Ising model on the honeycomb lattice, with J₁, J₂ and h

The infinite honeycomb lattice consists of the integer points (x, y) with x − y not divisible by 3, with metric R² = x² + xy + y². Each site has a spin σ = ±1, and H = Σ J σᵢσⱼ − Σ h σᵢ, counting each pair once, with couplings labelled by symmetry class.

class | R² | example | pairs per site
1 | 1 | (1,0) to (0,1) | 3/2
2 | 3 | (2,0) to (0,1) | 3

Bound the ground-state energy per site, E₀, for (J₁, J₂, h) = (3, 1, 11), (1, 1, 4), (−2, 1, 1), (3, 1, 1), (−4, 1, 3), (3, 1, 5) and (4, 1, 2).

With spatial averages M = ⟨σ⟩ and C = ⟨σᵢσⱼ⟩, the energy per site is E = (3/2)J₁C₁ + 3J₂C₂ − hM. An inequality that holds in every state of a small cluster can be averaged over all the cluster's symmetry images. That makes it a linear constraint on these moments in any configuration, periodic or not. Below, a, b, c, … are the values on a cluster's sites, in order, and brackets give the classes of their pairs. Each step adds a constraint that the last optimum violates, and minimizes E again. The steps were picked from a wider search, with the final certificate known.

For (3, 1, 11), E = −11M + (9/2)C₁ + 3C₂. Term by term, E ≥ −37/2 at the moments (M, C₁, C₂) = (1, −1, −1).
On the pair a (1,0), b (0,1) [in class 1], L₁ = ⟨(1−a)(1−b)⟩ = 1 − 2M + C₁ ≥ 0. It was −2 at the last optimum; now linear programming gives E ≥ −19/2 at (1, 1, −1).
On (2,0), (0,1) [in class 2], L₂ = ⟨(1−a)(1−b)⟩ = 1 − 2M + C₂ ≥ 0. It was −2; now E ≥ −15/2 at (0, −1, −1).
On the equilateral triangle a (2,0), b (0,1), c (1,2) [all pairs in class 2], ⟨(a+b+c)²⟩ = 3 + 6C₂ ≥ 1, as the sum is odd, so L₃ = 1 + 3C₂ ≥ 0. It was −2; now E ≥ −37/6 at (1/3, −1/3, −1/3).
On the centred triangle a (1,−1), b (1,0), c (2,0), d (0,1) [ab, bc, bd in class 1; ac, ad, cd in 2], ⟨(a+b+c+d−1)²⟩ = 5 − 8M + 6C₁ + 6C₂ ≥ 1, so L₄ = 2 − 4M + 3C₁ + 3C₂ ≥ 0. It was −4/3; now E ≥ −11/2 at (1/2, 0, 0).
The certificate is E + 11/2 = 3L₁ + (3/2)L₂ + (1/2)L₄, in which no term is negative. From above, a search of periodic cells suggests σ = −1 only at (0,1), (2,1), with periods (2,2), (−2,4) (8-site 2×2 cell). Per cell 6 of 12 and 12 of 24 pairs are antiparallel, which matches the optimum, so E₀ = −11/2.
Relative to the ordering energy (a uniformly random configuration’s energy minus this one’s), 11/2, the gap went 236%, 73%, 36%, 12%, 0, and dropping one constraint reopens it to 73% (L₁), 36% (L₂) or 12% (L₄). For general couplings the multipliers are (3J₁ − 18J₂ + 3h)/8 on L₁, (6J₂ + 3h − 9J₁)/8 on L₂ and (3J₁ + 6J₂ − h)/8 on L₄. Varying J₂ alone, the proof holds for 1/3 ≤ J₂ ≤ 7/3. Below 1/3 the structure is beaten by σ = +1 everywhere, with moments (1, 1, 1). Above 7/3 it is beaten by σ = −1 only where y ≡ 0 mod 3 (6-site √3×√3 cell), with moments (1/3, 1/9, −1/3).

For (1, 1, 4), E = −4M + (3/2)C₁ + 3C₂. With L₁ to L₄, E ≥ −13/6 at (1/3, 1/9, −1/3).
The certificate is E + 13/6 = L₂ + (1/6)L₃ + (1/2)L₄. Take σ = −1 only where y ≡ 0 mod 3 (6-site √3×√3 cell). Per cell 4 of 9 and 12 of 18 pairs are antiparallel, which matches the optimum, so E₀ = −13/6.
Relative to the ordering energy, 13/6, dropping one constraint reopens the gap to 62% (L₂), 15% (L₃) or 31% (L₄). For general couplings the multipliers are (h − 2J₁)/2 on L₂, (6J₂ − J₁ − h)/6 on L₃ and J₁/2 on L₄. Varying h alone, the proof holds for 2 ≤ h ≤ 5. Below 2 the structure is beaten by σ = −1 only where x + y ≡ 0 mod 2 (4-site cell), with moments (0, −1/3, −1/3). Above 5 it is beaten by σ = −1 only at (0,1), (2,1), with periods (2,2), (−2,4) (8-site 2×2 cell), with moments (1/2, 0, 0).

For (−2, 1, 1), E = −M − 3C₁ + 3C₂. With L₁ to L₄, E ≥ −13/3 at (1/3, 1, −1/3).
On (1,0), (2,0), (0,1) [ab, ac in 1; bc in 2], (b+c−a)² ≥ 1 gives L₅ = 1 − 2C₁ + C₂ ≥ 0. It was −4/3; now E ≥ −7/3 at (1/3, 1/3, −1/3).
On the sites of L₄, ⟨(a−b+c+d−1)²⟩ = 5 − 4M − 6C₁ + 6C₂ ≥ 1, so L₆ = 2 − 2M − 3C₁ + 3C₂ ≥ 0. It was −2/3; now E ≥ −2 at (0, 1/3, −1/3).
The certificate is E + 2 = (1/4)L₃ + (3/4)L₅ + (1/2)L₆. Take σ = −1 only where x − y ≡ 1, 2 mod 6 (4-site cell). Per cell 2 of 6 and 8 of 12 pairs are antiparallel, which matches the optimum, so E₀ = −2.
Relative to the ordering energy, 2, the gap went 117%, 17%, 0, and dropping one constraint reopens it to 25% (L₃), 50% (L₅) or 17% (L₆). The simpler choice of σ = +1 everywhere has moments (1, 1, 1), so the certificate's nonzero term is L₃ = 4, and it lies (1/4)·4 = 1 above the lower bound.

For (3, 1, 1), E = −M + (9/2)C₁ + 3C₂. With L₁ to L₆, E ≥ −5 at (−1/2, −1, −1/3).
On the sites of L₅, (a+b+c)² ≥ 1 gives L₇ = 1 + 2C₁ + C₂ ≥ 0. It was −4/3; now E ≥ −5/2 at (0, −1/3, −1/3).
The certificate is E + 5/2 = (1/8)L₃ + (1/4)L₄ + (15/8)L₇. Take σ = −1 only where x + y ≡ 0 mod 2 (4-site cell). Per cell 4 of 6 and 8 of 12 pairs are antiparallel, which matches the optimum, so E₀ = −5/2.
Relative to the ordering energy, 5/2, the gap went 100%, 0, and dropping one constraint reopens it to 8.0% (L₃), 13% (L₄) or 100% (L₇). As C₁ = −1/3 − (1/6)L₃ + (1/2)L₇, any configuration within ε of E₀ has −1/3 − (4/3)ε ≤ C₁ ≤ −1/3 + (4/15)ε.

For (−4, 1, 3), E = −3M − 6C₁ + 3C₂. With L₁ to L₇, E ≥ −6 at (1, 1, 1).
The certificate is E + 6 = L₆ + (1 − M) + 3(1 − C₁). Take σ = +1 everywhere. Per cell 0 of 3 and 0 of 6 pairs are antiparallel, which matches the optimum, so E₀ = −6.
As C₂ = 1 + (1/3)L₆ − (2/3)(1 − M) − (1 − C₁), and C₂ ≤ 1 always, any configuration within ε of E₀ has 1 − (2/3)ε ≤ C₂ ≤ 1.

For (3, 1, 5), E = −5M + (9/2)C₁ + 3C₂. With L₁ to L₇, E ≥ −31/10 at (1/5, −3/5, 1/5).
On a (−1,0), b (1,0), c (2,0), d (−1,1), e (0,1), f (2,1), g (−2,2), k (0,2), l (1,2), add these lines, whose means follow the arrows:
  −(c + l) − 2(a + b + g + k) − 3(d + e) → −16M
  5de + 2(ad + be + cf + dg + ek + fl) + bc + kl → 19C₁
  2(ae + bd + dk + eg) + ag + bk + cl − (ce + el) → 9C₂
  ab + gk − 2ef → 0, in a further class 3, with R² = 4
  ak + bg − (cd + dl) → 0, in a further class 4, with R² = 7
  ac + gl − 2df → 0, in a further class 5, with R² = 9
Over 2⁹ states the least sum is −12, so L₈ = 12 − 16M + 19C₁ + 9C₂ ≥ 0. It was −4/5; now E ≥ −3 at (1/4, −1/2, 1/6).
The certificate is E + 3 = (1/4)L₁ + (5/8)L₄ + (1/8)L₈. Take σ = −1 only where 2x − 5y ≡ 1, 2, 5, 13, 16, 17 mod 24 (16-site cell). Per cell 18 of 24 and 20 of 48 pairs are antiparallel, which matches the optimum, so E₀ = −3.
Relative to the ordering energy, 3, the gap went 3.3%, 0, and dropping one constraint reopens it to 8.3% (L₁), 18% (L₄) or 3.3% (L₈). The simpler choice of σ = −1 only where 4x − y ≡ 1, 2, 4, 11, 13 mod 18 (12-site cell) has moments (1/6, −4/9, 0), so the certificate's nonzero terms are L₁ = 2/9 and L₈ = 8/9, and it lies (1/4)·(2/9) + (1/8)·(8/9) = 1/6 above the lower bound.

For (4, 1, 2), E = −2M + 6C₁ + 3C₂. With L₁ to L₈, E ≥ −43/13 at (2/13, −7/13, 1/13).
On a (2,−2), b (0,−1), c (1,−1), d (−1,0), e (1,0), f (2,0), g (−1,1), k (0,1), l (2,1), m (−2,2), o (0,2), p (1,2), add:
  −(a + f + m + o) − 2(b + d) − 3(c + g) − 4(e + k) → −22M
  6(ce + gk) + 5ek + 4(bc + dg) + 3(bd + ef + ko) + 2(ac + gm) + fl + lp + op → 41C₁
  2(ae + be + cf + ck + dk + eg + go + km) + ab + bg + cd + dm + eo + fk → 22C₂
  af + mo − (ep + kl) → 0, in class 3
  al + mp − (bo + df) → 0, in class 5
Over 2¹² states the least sum is −23, so L₉ = 23 − 22M + 41C₁ + 22C₂ ≥ 0. It was −10/13; now E ≥ −23/7 at (1/7, −5/7, 3/7).
On a cluster of 14 sites, optimized weights (not listed), checked on all 2¹⁴ states, give L₁₀ = 94 − 72M + 167C₁ + 79C₂ ≥ 0. It was −12/7; now E ≥ −75/23 at (3/23, −43/69, 17/69).
The certificate is E + 75/23 = (62/69)L₇ + (1/23)L₉ + (1/69)L₁₀. Take σ = −1 only at (2,−2), (0,−1), (2,0), (7,0), (−1,1), (0,1), (3,1), (5,1), (1,2), (−2,3), (2,3), (0,5), (1,5), (0,7), with periods (4,4), (−4,8) (32-site 4×4 cell). Per cell 38 of 48 and 40 of 96 pairs are antiparallel, and the moments are (1/8, −7/12, 1/6), so −75/23 ≤ E₀ ≤ −13/4. The gap, (1/69)·(3/4) = 1/92, comes from L₁₀ = 3/4. The search did not close it.
Relative to the ordering energy, 13/4, the gap went 1.8%, 1.1%, 0.33%, and dropping one constraint widens it to 24% (L₇), 1.1% (L₉) or 1.1% (L₁₀). The simpler choice of σ = −1 only at (0,−1), (2,0), (0,1), (3,1), (5,1), (0,2), (1,3), (1,5), with periods (3,3), (−3,6) (18-site 3×3 cell) has moments (1/9, −13/27, −1/27), so the certificate's nonzero term is L₁₀ = 8/3, and it lies (1/69)·(8/3) = 8/207 above the lower bound.

The searches whose results were kept took 2 s.